Three-index inequalities that P, Q and G leave violated

Example 1: trifluoroacetic acid with its C4–F7 bond stretched to 1.55 Å, in the valence orbitals of 6-31G

Trifluoroacetic acid (C₂HF₃O₂, SMILES OC(=O)C(F)(F)F, with its heavy atoms numbered from the left), with its C4–F7 bond stretched from 1.34 to 1.55 Å. Its nuclei are fixed at these points, in Å:
O1 −0.086 −1.068 −1.49
C2 0.027 0.138 −0.975
O3 0.164 1.161 −1.569
C4 −0.046 0.046 0.58
F5 −1.207 −0.487 0.974
F6 0.064 1.245 1.144
F7 1.091 −0.847 1.138
H −0.045 −1.058 −2.462
We keep 42 electrons in 29 localized RHF/6-31G valence orbitals, freeze 14 core electrons and leave out everything beyond the span of the intrinsic atomic orbitals (built on a minimal ANO-RCC basis). Filled in Hartree–Fock: 1 = sp(O1), 2 = p(O1), 3 = σ(O1–C2), 4 = σ(O1–H), 5 = σ(C2–O3), 6 = π(C2–O3), 7 = σ(C2–C4), 8 = sp(O3), 9 = p(O3), 10 = σ(C4–F5), 11 = σ(C4–F6), 12 = σ(C4–F7), 13 = s(F5), 14 = p(F5), 15 = p′(F5), 16 = s(F6), 17 = p(F6), 18 = p′(F6), 19 = s(F7), 20 = p(F7), 21 = p′(F7). Empty: 22 = σ*(O1–C2), 23 = σ*(O1–H), 24 = σ*(C2–O3), 25 = π*(C2–O3), 26 = σ*(C2–C4), 27 = σ*(C4–F5), 28 = σ*(C4–F6), 29 = σ*(C4–F7).

H is the Hamiltonian in these orbitals, defined by its integrals rounded to doubles, and E₀ is its lowest singlet energy, in this finite basis and not the continuum. Energies are in millihartree, measured from the Hartree–Fock energy, rounded to −524.13461 hartree. Hartree–Fock means the solution that our iterations reach, which need not be the lowest. Bounds are proved, rounding errors included, and other numbers are only computed. The bounds are rounded outwards, and the windows between them come from the printed numbers. A solve can stop short of its optimum, usually by under 0.1 millihartree, so two solves of the same program can differ slightly.

A lower bound L comes from a semidefinite program that writes H − L as a sum of squares, plus terms that vanish at this electron number and spin. The P, Q and G conditions supply the squares O†O in which O is a sum of terms a_p a_q (P), of terms a†_p a†_q (Q), or of terms a†_p a_q and a constant (G). The T2′ condition supplies (C + u)†(C + u) + (C + v)(C + v)†, whose three-body parts cancel. Here C is a sum of cubic terms a†_p a_q a_r, and u and v are sums of single annihilators. The T1 condition supplies C†C + CC† with C a sum of terms a_p a_q a_r. For a singlet, T1 and T2′ each split by the spin of C, into a doublet and a quartet part. The quartet part of T2′ has no u or v, so it is plain T2. The dual program minimizes the energy over one- and two-electron density matrices that give the vanishing terms a zero mean and no allowed square a negative one. No real state need have these relaxed density matrices. A square's mean is a quadratic form in its coefficients, so each condition says that this form's matrix has no negative eigenvalue. To write it, we normal-order the terms with respect to Hartree–Fock, and count distinct products of spin-orbital operators as orthonormal.

An upper bound comes from a trial state, for which we try two or more choices of orbitals and starting point, suggested by a rough solve with the whole T2′ doublet, and keep the most promising. Apart from the bound, we compute the state's second-order perturbation correction, from a random sample of its terms if there are too many to sum.

A selected-CI trial state of about 1 million determinants in localized orbitals gives E₀ ≤ −280.7, and second-order perturbation theory would lower its energy by 1.9. P, Q and G give E₀ ≥ −354.2, so the window between the bounds is 73.5 wide.

We show by hand that no state has the relaxed density matrices of P, Q and G. Any C that is cubic in creators and annihilators has {C†, C} = C†C + CC† ≥ 0, and this anticommutator is at most a two-electron operator. To find short C that violate it, we take the terms that weigh most in the lowest eigenvectors of the T1 and T2 matrices, up to 900 for each spin and symmetry, and run a beam search over sums of up to four of them. Here are a few, picked for both violation and variety, with their coefficients rounded to integers. Spin orbitals are written as an orbital's number and a spin, n is a†a, and means are in thousandths. Everything is real, so ⟨{B†, A}⟩ = ⟨{A†, B}⟩.

Inequality 1 is of type T1, on 7 = σ(C2–C4), 25 = π*(C2–O3) and 26 = σ*(C2–C4).
Let C = a26↑ a25↑ a7↑.
{C†, C} = 1 − n7↑ − n25↑ − n26↑ + n7↑ n25↑ + n7↑ n26↑ + n25↑ n26↑
operator | trial state | relaxed
n7↑ | 986.66 | 979.81
n25↑ | 38.74 | 66.55
n26↑ | 16.56 | 21.68
n7↑ n25↑ | 37.32 | 55.05
n7↑ n26↑ | 6.59 | 3.22
n25↑ n26↑ | 1.24 | 8.65
At the relaxed density matrices:
⟨{C†, C}⟩ = 1000 − 979.81 − 66.55 − 21.68 + 55.05 + 3.22 + 8.65 = −1.12
That is negative, where the trial state gives 3.19. Imposing T1 on this triple of orbitals, with every choice of spins, raises the lower bound by 0.02.

Inequality 2 is of type T1, on 6 = π(C2–O3), 7 = σ(C2–C4), 9 = p(O3), 25 = π*(C2–O3) and 26 = σ*(C2–C4).
Let A = a26↑ a7↑ a25↓ and B = a9↑ a7↑ a6↓.
{A†, A} = 1 − n7↑ − n26↑ − n25↓ + n7↑ n26↑ + n7↑ n25↓ + n25↓ n26↑
{B†, B} = 1 − n7↑ − n9↑ − n6↓ + n7↑ n9↑ + n6↓ n7↑ + n6↓ n9↑
{A†, B} = a†26↑ a†25↓ a6↓ a9↑
operator | trial state | relaxed
n7↑ | 986.66 | 979.81
n26↑ | 16.56 | 21.68
n25↓ | 38.74 | 66.55
n7↑ n26↑ | 6.59 | 3.22
n7↑ n25↓ | 37.40 | 54.62
n25↓ n26↑ | 2.26 | 10.36
a†26↑ a†25↓ a6↓ a9↑ | −24.55 | −36.01
n9↑ | 992.85 | 984.61
n6↓ | 969.91 | 962.35
n7↑ n9↑ | 979.60 | 969.36
n6↓ n7↑ | 957.64 | 948.94
n6↓ n9↑ | 964.66 | 951.24
At the relaxed density matrices:
⟨{A†, A}⟩ = 1000 − 979.81 − 21.68 − 66.55 + 3.22 + 54.62 + 10.36 = 0.16
⟨{B†, B}⟩ = 1000 − 979.81 − 984.61 − 962.35 + 969.36 + 948.94 + 951.24 = 942.77
⟨{A†, B}⟩ = −36.01
Take C = 20A + B. Then ⟨{C†, C}⟩ = 400·0.16 + 942.77 − 40·36.01 = −433.63.
That is negative, where the trial state gives 1686.48. Imposing T1 on these triples of orbitals, with every choice of spins, raises the lower bound by 0.04.

Inequality 3 is of type T2, on 2 = p(O1), 4 = σ(O1–H), 7 = σ(C2–C4), 23 = σ*(O1–H) and 25 = π*(C2–O3).
Let A = a†25↓ a23↑ a4↑ and B = a†2↓ a7↑ a4↑.
{A†, A} = n25↓ + n4↑ n23↑ − n4↑ n25↓ − n23↑ n25↓
{B†, B} = n2↓ + n4↑ n7↑ − n2↓ n4↑ − n2↓ n7↑
{A†, B} = −a†23↑ a†2↓ a25↓ a7↑
operator | trial state | relaxed
n25↓ | 38.74 | 66.55
n4↑ n23↑ | 2.02 | 4.93
n4↑ n25↓ | 37.74 | 59.65
n23↑ n25↓ | 1.14 | 12.94
a†23↑ a†2↓ a25↓ a7↑ | 0.12 | 1.05
n2↓ | 991.77 | 984.77
n4↑ n7↑ | 976.48 | 972.60
n2↓ n4↑ | 982.06 | 974.32
n2↓ n7↑ | 978.70 | 968.01
At the relaxed density matrices:
⟨{A†, A}⟩ = 66.55 + 4.93 − 59.65 − 12.94 = −1.11
⟨{B†, B}⟩ = 984.77 + 972.60 − 974.32 − 968.01 = 15.04
⟨{A†, B}⟩ = −1.05
Take C = 8A + B. Then ⟨{C†, C}⟩ = −64·1.11 + 15.04 − 16·1.05 = −72.80.
That is negative, where the trial state gives 125.89. Imposing T2′ on these triples of orbitals, with every choice of spins and any u and v, raises the lower bound by 0.02.

Inequality 4 is of type T1, on 7 = σ(C2–C4), 25 = π*(C2–O3), 26 = σ*(C2–C4) and 29 = σ*(C4–F7).
Let A = a26↑ a7↑ a29↓ and B = a26↑ a25↑ a7↓.
{A†, A} = 1 − n7↑ − n26↑ − n29↓ + n7↑ n26↑ + n7↑ n29↓ + n26↑ n29↓
{B†, B} = 1 − n25↑ − n26↑ − n7↓ + n25↑ n26↑ + n7↓ n25↑ + n7↓ n26↑
{A†, B} = a†7↑ a†29↓ a7↓ a25↑
operator | trial state | relaxed
n7↑ | 986.66 | 979.81
n26↑ | 16.56 | 21.68
n29↓ | 28.15 | 38.39
n7↑ n26↑ | 6.59 | 3.22
n7↑ n29↓ | 26.92 | 28.55
n26↑ n29↓ | 1.54 | 8.23
a†7↑ a†29↓ a7↓ a25↑ | 0.22 | 1.15
n25↑ | 38.74 | 66.55
n7↓ | 986.66 | 979.81
n25↑ n26↑ | 1.24 | 8.65
n7↓ n25↑ | 37.40 | 54.62
n7↓ n26↑ | 8.34 | 5.18
At the relaxed density matrices:
⟨{A†, A}⟩ = 1000 − 979.81 − 21.68 − 38.39 + 3.22 + 28.55 + 8.23 = 0.12
⟨{B†, B}⟩ = 1000 − 66.55 − 21.68 − 979.81 + 8.65 + 54.62 + 5.18 = 0.41
⟨{A†, B}⟩ = 1.15
Take C = A − B. Then ⟨{C†, C}⟩ = 0.12 + 0.41 − 2·1.15 = −1.77.
That is negative, where the trial state gives 8.26. Imposing T1 on these triples of orbitals, with every choice of spins, raises the lower bound by 0.04.

Inequality 5 is of type T2, on 2 = p(O1), 6 = π(C2–O3), 7 = σ(C2–C4), 25 = π*(C2–O3) and 26 = σ*(C2–C4).
Let A = a†6↑ a26↑ a7↑, B = a†2↑ a26↑ a7↑ and D = a†25↓ a26↓ a26↑.
{A†, A} = n6↑ − n6↑ n7↑ − n6↑ n26↑ + n7↑ n26↑
{B†, B} = n2↑ − n2↑ n7↑ − n2↑ n26↑ + n7↑ n26↑
{D†, D} = n25↓ − n25↓ n26↑ + n26↑ n26↓ − n25↓ n26↓
{A†, B} = a†2↑ a6↑ − n7↑ a†2↑ a6↑ − n26↑ a†2↑ a6↑
{A†, D} = −a†7↑ a†25↓ a26↓ a6↑
{B†, D} = −a†7↑ a†25↓ a26↓ a2↑
operator | trial state | relaxed
n6↑ | 969.91 | 962.35
n6↑ n7↑ | 957.13 | 948.65
n6↑ n26↑ | 15.12 | 16.04
n7↑ n26↑ | 6.59 | 3.22
a†2↑ a6↑ | 3.62 | 4.93
n7↑ a†2↑ a6↑ | 3.58 | 4.55
n26↑ a†2↑ a6↑ | −0.01 | −0.40
a†7↑ a†25↓ a26↓ a6↑ | −3.52 | −7.07
n2↑ | 991.77 | 984.77
n2↑ n7↑ | 978.63 | 967.90
n2↑ n26↑ | 16.32 | 19.59
a†7↑ a†25↓ a26↓ a2↑ | −0.35 | −0.50
n25↓ | 38.74 | 66.55
n25↓ n26↑ | 2.26 | 10.36
n26↑ n26↓ | 8.38 | 16.59
n25↓ n26↓ | 1.24 | 8.65
At the relaxed density matrices:
⟨{A†, A}⟩ = 962.35 − 948.65 − 16.04 + 3.22 = 0.88
⟨{B†, B}⟩ = 984.77 − 967.90 − 19.59 + 3.22 = 0.50
⟨{D†, D}⟩ = 66.55 − 10.36 + 16.59 − 8.65 = 64.13
⟨{A†, B}⟩ = 4.93 − 4.55 + 0.40 = 0.78
⟨{A†, D}⟩ = 7.07
⟨{B†, D}⟩ = 0.50
Take C = 8A − 6B − D. Then ⟨{C†, C}⟩ = 64·0.88 + 36·0.50 + 64.13 − 96·0.78 − 16·7.07 + 12·0.50 = −43.55.
That is negative, where the trial state gives 381.46. Imposing T2′ on these triples of orbitals, with every choice of spins and any u and v, raises the lower bound by 0.01.

Inequality 6 is of type T2, on 3 = σ(O1–C2), 4 = σ(O1–H), 7 = σ(C2–C4), 22 = σ*(O1–C2) and 23 = σ*(O1–H).
Let A = a†22↑ a23↑ a4↑, B = a†4↓ a7↓ a4↑, D = a†3↓ a4↓ a4↑ and F = a†23↓ a22↓ a4↑.
{A†, A} = n22↑ − n4↑ n22↑ + n4↑ n23↑ − n22↑ n23↑
{B†, B} = n4↓ − n4↑ n4↓ + n4↑ n7↓ − n4↓ n7↓
{D†, D} = n3↓ − n3↓ n4↑ + n4↑ n4↓ − n3↓ n4↓
{F†, F} = n23↓ + n4↑ n22↓ − n4↑ n23↓ − n22↓ n23↓
{A†, B} = a†23↑ a†4↓ a7↓ a22↑
{A†, D} = a†23↑ a†3↓ a4↓ a22↑
{A†, F} = a†23↑ a†23↓ a22↓ a22↑
{B†, D} = 0
{B†, F} = a†7↓ a†23↓ a22↓ a4↓
{D†, F} = a†4↓ a†23↓ a22↓ a3↓
operator | trial state | relaxed
n22↑ | 15.51 | 19.02
n4↑ n22↑ | 14.72 | 15.61
n4↑ n23↑ | 2.02 | 4.93
n22↑ n23↑ | 0.47 | 7.64
a†23↑ a†4↓ a7↓ a22↑ | 0.09 | 1.43
a†23↑ a†3↓ a4↓ a22↑ | −1.53 | −2.60
a†23↑ a†23↓ a22↓ a22↑ | 1.66 | 2.76
n4↓ | 989.65 | 987.27
n4↑ n4↓ | 986.60 | 983.84
n4↑ n7↓ | 976.53 | 972.26
n4↓ n7↓ | 976.48 | 972.60
a†7↓ a†23↓ a22↓ a4↓ | 0.89 | 1.63
n3↓ | 989.52 | 985.92
n3↓ n4↑ | 980.21 | 975.42
n3↓ n4↓ | 979.53 | 974.05
a†4↓ a†23↓ a22↓ a3↓ | −0.11 | −0.12
n23↓ | 11.68 | 17.31
n4↑ n22↓ | 14.55 | 14.92
n4↑ n23↓ | 3.74 | 6.34
n22↓ n23↓ | 0.47 | 7.64
At the relaxed density matrices:
⟨{A†, A}⟩ = 19.02 − 15.61 + 4.93 − 7.64 = 0.70
⟨{B†, B}⟩ = 987.27 − 983.84 + 972.26 − 972.60 = 3.09
⟨{D†, D}⟩ = 985.92 − 975.42 + 983.84 − 974.05 = 20.29
⟨{F†, F}⟩ = 17.31 + 14.92 − 6.34 − 7.64 = 18.25
⟨{A†, B}⟩ = 1.43
⟨{A†, D}⟩ = −2.60
⟨{A†, F}⟩ = 2.76
⟨{B†, F}⟩ = 1.63
⟨{D†, F}⟩ = −0.12
Take C = 8A − 3B + D − F. Then ⟨{C†, C}⟩ = 64·0.70 + 9·3.09 + 20.29 + 18.25 − 48·1.43 − 16·2.60 − 16·2.76 + 6·1.63 + 2·0.12 = −33.23.
That is negative, where the trial state gives 166.26. Imposing T2′ on these triples of orbitals, with every choice of spins and any u and v, raises the lower bound by 0.01.

Now we try longer operators. For each condition below we find the lowest eigenvector of its whole matrix at the relaxed density matrices of P, Q and G. We rank its cubic terms by their squared coefficient times their diagonal element's height above that eigenvalue. We take the highest, with every choice of spins on the same orbitals, and impose the condition on those alone, with any u and v for T2′. The eigenvalues are those of that smaller matrix, in thousandths. A negative eigenvalue is a violation, and any above −0.05 is shown as 0.

T2 quartet:
cubic terms | lowest eigenvalue | fifth | E₀ ≥ | gain
10 | −2.2 | 0 | −354.1 | 0.1
30 | −4.8 | 0 | −353.6 | 0.6
100 | −7.9 | −1.1 | −352.5 | 1.7
300 | −9.9 | −2.8 | −351.1 | 3.1
1000 | −11.1 | −4.8 | −347.8 | 6.4
3000 | −11.7 | −6.9 | −339.6 | 14.6
11774 (all) | −11.8 | −8.8 | −327.2 | 27.0

T2′ doublet:
cubic terms | lowest eigenvalue | fifth | E₀ ≥ | gain
16 | −1.6 | 0 | −354.1 | 0.1
52 | −9.0 | 0 | −352.6 | 1.6
157 | −21.3 | −1.0 | −348.8 | 5.4
475 | −28.8 | −6.5 | −341.3 | 12.9
1541 | −35.5 | −13.1 | −324.6 | 29.6
4361 | −38.8 | −20.6 | −304.2 | 50.0
24389 (all) | −40.2 | −26.8 | −285.6 | 68.6

Example 2: [H₂B···H···OCHO]⁻ with H1 1.21 Å from B and 1.67 Å from O5 (singlet), in the valence orbitals of 6-31G

The definitions and methods carry over from above, with every symbol now referring to this example.

The reacting complex [H₂B···H···OCHO]⁻, with H1 1.21 Å from B and 1.67 Å from O5, in a straight line. Its nuclei are fixed at these points, in Å:
H1 0.43 −1.26 0
B −0.004 −2.389 0
H3 0.728 −3.295 0
H4 −1.154 −2.571 0
O5 1.029 0.299 0
C 0.045 1.182 0
O7 −1.119 0.924 0
H8 0.464 2.2 0
We keep 24 electrons in 20 localized RHF/6-31G valence orbitals, freeze 8 core electrons and leave out everything beyond the span of the intrinsic atomic orbitals (built on a minimal ANO-RCC basis). Filled in Hartree–Fock: 1 = σ(H1–B), 2 = σ(B–H3), 3 = σ(B–H4), 4 = sp(O5), 5 = p(O5), 6 = σ(O5–C), 7 = πz(O5–C), 8 = σ(C–O7), 9 = πz(C–O7), 10 = σ(C–H8), 11 = sp(O7), 12 = p(O7). Empty: 13 = σ*(H1–B), 14 = pz(B), 15 = σ*(B–H3), 16 = σ*(B–H4), 17 = σ*(O5–C), 18 = πz*(O5–C–O7), 19 = σ*(C–O7), 20 = σ*(C–H8).

Energies are in millihartree, measured from the Hartree–Fock energy, rounded to −214.44325 hartree.

A selected-CI trial state of about 1 million determinants in localized orbitals gives E₀ ≤ −189.0, and second-order perturbation theory would lower its energy by 0.07. P, Q and G give E₀ ≥ −250.6, so the window between the bounds is 61.6 wide.

Inequality 1 is of type T2, on 14 = pz(B) and 18 = πz*(O5–C–O7).
Let C = a†18↓ a14↓ a14↑.
{C†, C} = n18↓ + n14↑ n14↓ − n14↑ n18↓ − n14↓ n18↓
operator | trial state | relaxed
n18↓ | 38.2 | 44.3
n14↑ n14↓ | 5.3 | 12.5
n14↑ n18↓ | 0.3 | 28.3
n14↓ n18↓ | 0.2 | 34.5
At the relaxed density matrices:
⟨{C†, C}⟩ = 44.3 + 12.5 − 28.3 − 34.5 = −6.0
That is negative, where the trial state gives 43.0. Imposing T2′ on this triple of orbitals, with every choice of spins and any u and v, raises the lower bound by 0.02.

Inequality 2 is of type T1, on 3 = σ(B–H4), 14 = pz(B) and 16 = σ*(B–H4).
Let C = a16↑ a14↑ a3↑.
{C†, C} = 1 − n3↑ − n14↑ − n16↑ + n3↑ n14↑ + n3↑ n16↑ + n14↑ n16↑
operator | trial state | relaxed
n3↑ | 990.4 | 986.1
n14↑ | 5.5 | 61.6
n16↑ | 8.5 | 12.4
n3↑ n14↑ | 4.1 | 51.3
n3↑ n16↑ | 0.8 | 0.3
n14↑ n16↑ | 0.1 | 3.0
At the relaxed density matrices:
⟨{C†, C}⟩ = 1000 − 986.1 − 61.6 − 12.4 + 51.3 + 0.3 + 3.0 = −5.5
That is negative, where the trial state gives 0.6. Imposing T1 on this triple of orbitals, with every choice of spins, raises the lower bound by 0.71.

Inequality 3 is of type T1, on 2 = σ(B–H3), 14 = pz(B), 15 = σ*(B–H3) and 16 = σ*(B–H4).
Let A = a14↑ a2↑ a15↓ and B = a16↑ a2↑ a14↓.
{A†, A} = 1 − n2↑ − n14↑ − n15↓ + n2↑ n14↑ + n2↑ n15↓ + n14↑ n15↓
{B†, B} = 1 − n2↑ − n16↑ − n14↓ + n2↑ n16↑ + n2↑ n14↓ + n14↓ n16↑
{A†, B} = a†14↑ a†15↓ a14↓ a16↑
operator | trial state | relaxed
n2↑ | 990.6 | 986.3
n14↑ | 5.5 | 61.6
n15↓ | 8.4 | 12.4
n2↑ n14↑ | 4.2 | 50.9
n2↑ n15↓ | 1.0 | 0.3
n14↑ n15↓ | 0.1 | 4.1
a†14↑ a†15↓ a14↓ a16↑ | 0.0 | 2.1
n16↑ | 8.5 | 12.4
n14↓ | 5.5 | 61.6
n2↑ n16↑ | 8.1 | 7.6
n2↑ n14↓ | 4.2 | 52.6
n14↓ n16↑ | 0.1 | 3.6
At the relaxed density matrices:
⟨{A†, A}⟩ = 1000 − 986.3 − 61.6 − 12.4 + 50.9 + 0.3 + 4.1 = −5.0
⟨{B†, B}⟩ = 1000 − 986.3 − 12.4 − 61.6 + 7.6 + 52.6 + 3.6 = 3.5
⟨{A†, B}⟩ = 2.1
Take C = 3A − B. Then ⟨{C†, C}⟩ = −9·5.0 + 3.5 − 6·2.1 = −54.1.
That is negative, where the trial state gives 15.0. Imposing T1 on these triples of orbitals, with every choice of spins, raises the lower bound by 0.76.

Inequality 4 is of type T2, on 7 = πz(O5–C), 9 = πz(C–O7), 14 = pz(B) and 18 = πz*(O5–C–O7).
Let A = a†14↓ a18↑ a7↑ and B = a†14↓ a18↑ a9↑.
{A†, A} = n14↓ + n7↑ n18↑ − n7↑ n14↓ − n14↓ n18↑
{B†, B} = n14↓ + n9↑ n18↑ − n9↑ n14↓ − n14↓ n18↑
{A†, B} = n18↑ a†7↑ a9↑ − n14↓ a†7↑ a9↑
operator | trial state | relaxed
n14↓ | 5.5 | 61.6
n7↑ n18↑ | 20.8 | 13.5
n7↑ n14↓ | 5.4 | 49.8
n14↓ n18↑ | 0.3 | 28.3
n18↑ a†7↑ a9↑ | 3.3 | 5.8
n14↓ a†7↑ a9↑ | 0.0 | 2.2
n9↑ n18↑ | 19.6 | 15.4
n9↑ n14↓ | 5.4 | 46.6
At the relaxed density matrices:
⟨{A†, A}⟩ = 61.6 + 13.5 − 49.8 − 28.3 = −3.0
⟨{B†, B}⟩ = 61.6 + 15.4 − 46.6 − 28.3 = 2.1
⟨{A†, B}⟩ = 5.8 − 2.2 = 3.6
Take C = 2A − B. Then ⟨{C†, C}⟩ = −4·3.0 + 2.1 − 4·3.6 = −24.3.
That is negative, where the trial state gives 88.6. Imposing T2′ on these triples of orbitals, with every choice of spins and any u and v, raises the lower bound by 0.04.

Inequality 5 is of type T1, on 1 = σ(H1–B), 2 = σ(B–H3), 3 = σ(B–H4), 14 = pz(B) and 16 = σ*(B–H4).
Let A = a14↑ a3↑ a16↓, B = a14↑ a2↑ a16↓ and D = a14↑ a1↑ a16↓.
{A†, A} = 1 − n3↑ − n14↑ − n16↓ + n3↑ n14↑ + n3↑ n16↓ + n14↑ n16↓
{B†, B} = 1 − n2↑ − n14↑ − n16↓ + n2↑ n14↑ + n2↑ n16↓ + n14↑ n16↓
{D†, D} = 1 − n1↑ − n14↑ − n16↓ + n1↑ n14↑ + n1↑ n16↓ + n14↑ n16↓
{A†, B} = −a†3↑ a2↑ + n14↑ a†3↑ a2↑ + n16↓ a†3↑ a2↑
{A†, D} = −a†3↑ a1↑ + n14↑ a†3↑ a1↑ + n16↓ a†3↑ a1↑
{B†, D} = −a†2↑ a1↑ + n14↑ a†2↑ a1↑ + n16↓ a†2↑ a1↑
operator | trial state | relaxed
n3↑ | 990.4 | 986.1
n14↑ | 5.5 | 61.6
n16↓ | 8.5 | 12.4
n3↑ n14↑ | 4.1 | 51.3
n3↑ n16↓ | 0.9 | 0.3
n14↑ n16↓ | 0.1 | 3.6
a†3↑ a2↑ | 0.0 | −0.6
n14↑ a†3↑ a2↑ | −1.2 | −2.3
n16↓ a†3↑ a2↑ | 0.6 | 0.4
a†3↑ a1↑ | −0.5 | −0.5
n14↑ a†3↑ a1↑ | −1.6 | −2.3
n16↓ a†3↑ a1↑ | 0.8 | 0.3
n2↑ | 990.6 | 986.3
n2↑ n14↑ | 4.2 | 50.9
n2↑ n16↓ | 8.2 | 7.5
a†2↑ a1↑ | −0.3 | −0.4
n14↑ a†2↑ a1↑ | −1.6 | −2.1
n16↓ a†2↑ a1↑ | 0.0 | −0.8
n1↑ | 988.8 | 982.4
n1↑ n14↑ | 2.9 | 48.0
n1↑ n16↓ | 8.0 | 7.2
At the relaxed density matrices:
⟨{A†, A}⟩ = 1000 − 986.1 − 61.6 − 12.4 + 51.3 + 0.3 + 3.6 = −4.9
⟨{B†, B}⟩ = 1000 − 986.3 − 61.6 − 12.4 + 50.9 + 7.5 + 3.6 = 1.7
⟨{D†, D}⟩ = 1000 − 982.4 − 61.6 − 12.4 + 48.0 + 7.2 + 3.6 = 2.4
⟨{A†, B}⟩ = 0.6 − 2.3 + 0.4 = −1.3
⟨{A†, D}⟩ = 0.5 − 2.3 + 0.3 = −1.5
⟨{B†, D}⟩ = 0.4 − 2.1 − 0.8 = −2.5
Take C = 2A + B + D. Then ⟨{C†, C}⟩ = −4·4.9 + 1.7 + 2.4 − 4·1.3 − 4·1.5 − 2·2.5 = −31.7.
That is negative, where the trial state gives 12.7. Imposing T1 on these triples of orbitals, with every choice of spins, raises the lower bound by 0.93.

Inequality 6 is of type T1, on 3 = σ(B–H4), 14 = pz(B), 15 = σ*(B–H3) and 16 = σ*(B–H4).
Let A = a16↑ a3↑ a14↓, B = a16↑ a14↑ a3↓ and D = a14↑ a3↑ a15↓.
{A†, A} = 1 − n3↑ − n16↑ − n14↓ + n3↑ n16↑ + n3↑ n14↓ + n14↓ n16↑
{B†, B} = 1 − n14↑ − n16↑ − n3↓ + n14↑ n16↑ + n3↓ n14↑ + n3↓ n16↑
{D†, D} = 1 − n3↑ − n14↑ − n15↓ + n3↑ n14↑ + n3↑ n15↓ + n14↑ n15↓
{A†, B} = a†3↑ a†14↓ a3↓ a14↑
{A†, D} = a†16↑ a†14↓ a15↓ a14↑
{B†, D} = −a†16↑ a†3↓ a15↓ a3↑
operator | trial state | relaxed
n3↑ | 990.4 | 986.1
n16↑ | 8.5 | 12.4
n14↓ | 5.5 | 61.6
n3↑ n16↑ | 0.8 | 0.3
n3↑ n14↓ | 4.1 | 53.1
n14↓ n16↑ | 0.1 | 3.6
a†3↑ a†14↓ a3↓ a14↑ | 0.0 | 1.7
a†16↑ a†14↓ a15↓ a14↑ | 0.0 | 2.1
n14↑ | 5.5 | 61.6
n3↓ | 990.4 | 986.1
n14↑ n16↑ | 0.1 | 3.0
n3↓ n14↑ | 4.1 | 53.1
n3↓ n16↑ | 0.9 | 0.3
a†16↑ a†3↓ a15↓ a3↑ | 0.1 | 0.0
n15↓ | 8.4 | 12.4
n3↑ n14↑ | 4.1 | 51.3
n3↑ n15↓ | 8.1 | 7.3
n14↑ n15↓ | 0.1 | 4.1
At the relaxed density matrices:
⟨{A†, A}⟩ = 1000 − 986.1 − 12.4 − 61.6 + 0.3 + 53.1 + 3.6 = −3.1
⟨{B†, B}⟩ = 1000 − 61.6 − 12.4 − 986.1 + 3.0 + 53.1 + 0.3 = −3.7
⟨{D†, D}⟩ = 1000 − 986.1 − 61.6 − 12.4 + 51.3 + 7.3 + 4.1 = 2.6
⟨{A†, B}⟩ = 1.7
⟨{A†, D}⟩ = 2.1
⟨{B†, D}⟩ = 0.0
Take C = 2A − 2B − D. Then ⟨{C†, C}⟩ = −4·3.1 − 4·3.7 + 2.6 − 8·1.7 − 4·2.1 + 4·0.0 = −46.6.
That is negative, where the trial state gives 12.8. Imposing T1 on these triples of orbitals, with every choice of spins, raises the lower bound by 0.77.

Inequality 7 is of type T1, on 1 = σ(H1–B), 4 = sp(O5), 5 = p(O5), 7 = πz(O5–C), 13 = σ*(H1–B), 14 = pz(B) and 19 = σ*(C–O7).
Let A = a13↑ a5↑ a1↑, B = a13↑ a4↑ a1↑, D = a14↑ a13↑ a7↑ and F = a19↑ a5↑ a1↑.
{A†, A} = 1 − n1↑ − n5↑ − n13↑ + n1↑ n5↑ + n1↑ n13↑ + n5↑ n13↑
{B†, B} = 1 − n1↑ − n4↑ − n13↑ + n1↑ n4↑ + n1↑ n13↑ + n4↑ n13↑
{D†, D} = 1 − n7↑ − n13↑ − n14↑ + n7↑ n13↑ + n7↑ n14↑ + n13↑ n14↑
{F†, F} = 1 − n1↑ − n5↑ − n19↑ + n1↑ n5↑ + n1↑ n19↑ + n5↑ n19↑
{A†, B} = −a†5↑ a4↑ + n1↑ a†5↑ a4↑ + n13↑ a†5↑ a4↑
{A†, D} = −a†1↑ a†5↑ a14↑ a7↑
{A†, F} = −a†13↑ a19↑ + n1↑ a†13↑ a19↑ + n5↑ a†13↑ a19↑
{B†, D} = −a†1↑ a†4↑ a14↑ a7↑
{B†, F} = a†4↑ a†13↑ a19↑ a5↑
{D†, F} = 0
operator | trial state | relaxed
n1↑ | 988.81 | 982.39
n5↑ | 996.43 | 986.76
n13↑ | 9.45 | 13.66
n1↑ n5↑ | 985.29 | 973.67
n1↑ n13↑ | 1.75 | 0.43
n5↑ n13↑ | 8.57 | 6.95
a†5↑ a4↑ | 0.54 | 2.13
n1↑ a†5↑ a4↑ | 0.53 | 0.95
n13↑ a†5↑ a4↑ | 0.50 | 2.27
a†1↑ a†5↑ a14↑ a7↑ | −0.04 | −2.63
a†13↑ a19↑ | 0.52 | 0.32
n1↑ a†13↑ a19↑ | 0.65 | 0.51
n5↑ a†13↑ a19↑ | −0.35 | −1.88
n4↑ | 997.55 | 994.72
n1↑ n4↑ | 986.40 | 978.89
n4↑ n13↑ | 9.04 | 11.48
a†1↑ a†4↑ a14↑ a7↑ | 0.14 | 2.16
a†4↑ a†13↑ a19↑ a5↑ | −0.16 | −0.71
n7↑ | 981.78 | 963.37
n14↑ | 5.48 | 61.60
n7↑ n13↑ | 9.04 | 10.48
n7↑ n14↑ | 5.28 | 30.81
n13↑ n14↑ | 0.07 | 7.61
n19↑ | 11.65 | 14.55
n1↑ n19↑ | 11.51 | 10.77
n5↑ n19↑ | 10.26 | 9.57
At the relaxed density matrices:
⟨{A†, A}⟩ = 1000 − 982.39 − 986.76 − 13.66 + 973.67 + 0.43 + 6.95 = −1.76
⟨{B†, B}⟩ = 1000 − 982.39 − 994.72 − 13.66 + 978.89 + 0.43 + 11.48 = 0.03
⟨{D†, D}⟩ = 1000 − 963.37 − 13.66 − 61.60 + 10.48 + 30.81 + 7.61 = 10.27
⟨{F†, F}⟩ = 1000 − 982.39 − 986.76 − 14.55 + 973.67 + 10.77 + 9.57 = 10.31
⟨{A†, B}⟩ = −2.13 + 0.95 + 2.27 = 1.09
⟨{A†, D}⟩ = 2.63
⟨{A†, F}⟩ = −0.32 + 0.51 − 1.88 = −1.69
⟨{B†, D}⟩ = −2.16
⟨{B†, F}⟩ = −0.71
Take C = 6A − 3B − 2D + F. Then ⟨{C†, C}⟩ = −36·1.76 + 9·0.03 + 4·10.27 + 10.31 − 36·1.09 − 24·2.63 − 12·1.69 − 12·2.16 + 6·0.71 = −156.00.
That is negative, where the trial state gives 104.47. Imposing T1 on these triples of orbitals, with every choice of spins, raises the lower bound by 0.26.

Now we try longer operators.

T1 quartet:
cubic terms | lowest eigenvalue | fifth | E₀ ≥ | gain
10 | −7.0 | 0 | −248.9 | 1.7
30 | −7.2 | −2.5 | −248.4 | 2.2
100 | −7.3 | −3.7 | −248.3 | 2.3
1140 (all) | −7.3 | −5.7 | −241.3 | 9.3

T2 quartet:
cubic terms | lowest eigenvalue | fifth | E₀ ≥ | gain
10 | −6.1 | 0 | −250.4 | 0.2
30 | −8.9 | 0 | −250.0 | 0.6
100 | −10.1 | −3.2 | −249.2 | 1.4
300 | −11.2 | −5.2 | −246.7 | 3.9
3800 (all) | −11.7 | −9.5 | −223.0 | 27.6

T2′ doublet:
cubic terms | lowest eigenvalue | fifth | E₀ ≥ | gain
15 | −22.7 | 0 | −249.9 | 0.7
42 | −33.5 | 0 | −248.6 | 2.0
151 | −43.5 | −5.6 | −246.0 | 4.6
419 | −47.8 | −10.4 | −239.8 | 10.8
1378 | −50.0 | −16.6 | −228.7 | 21.9
8000 (all) | −50.4 | −28.5 | −190.7 | 59.9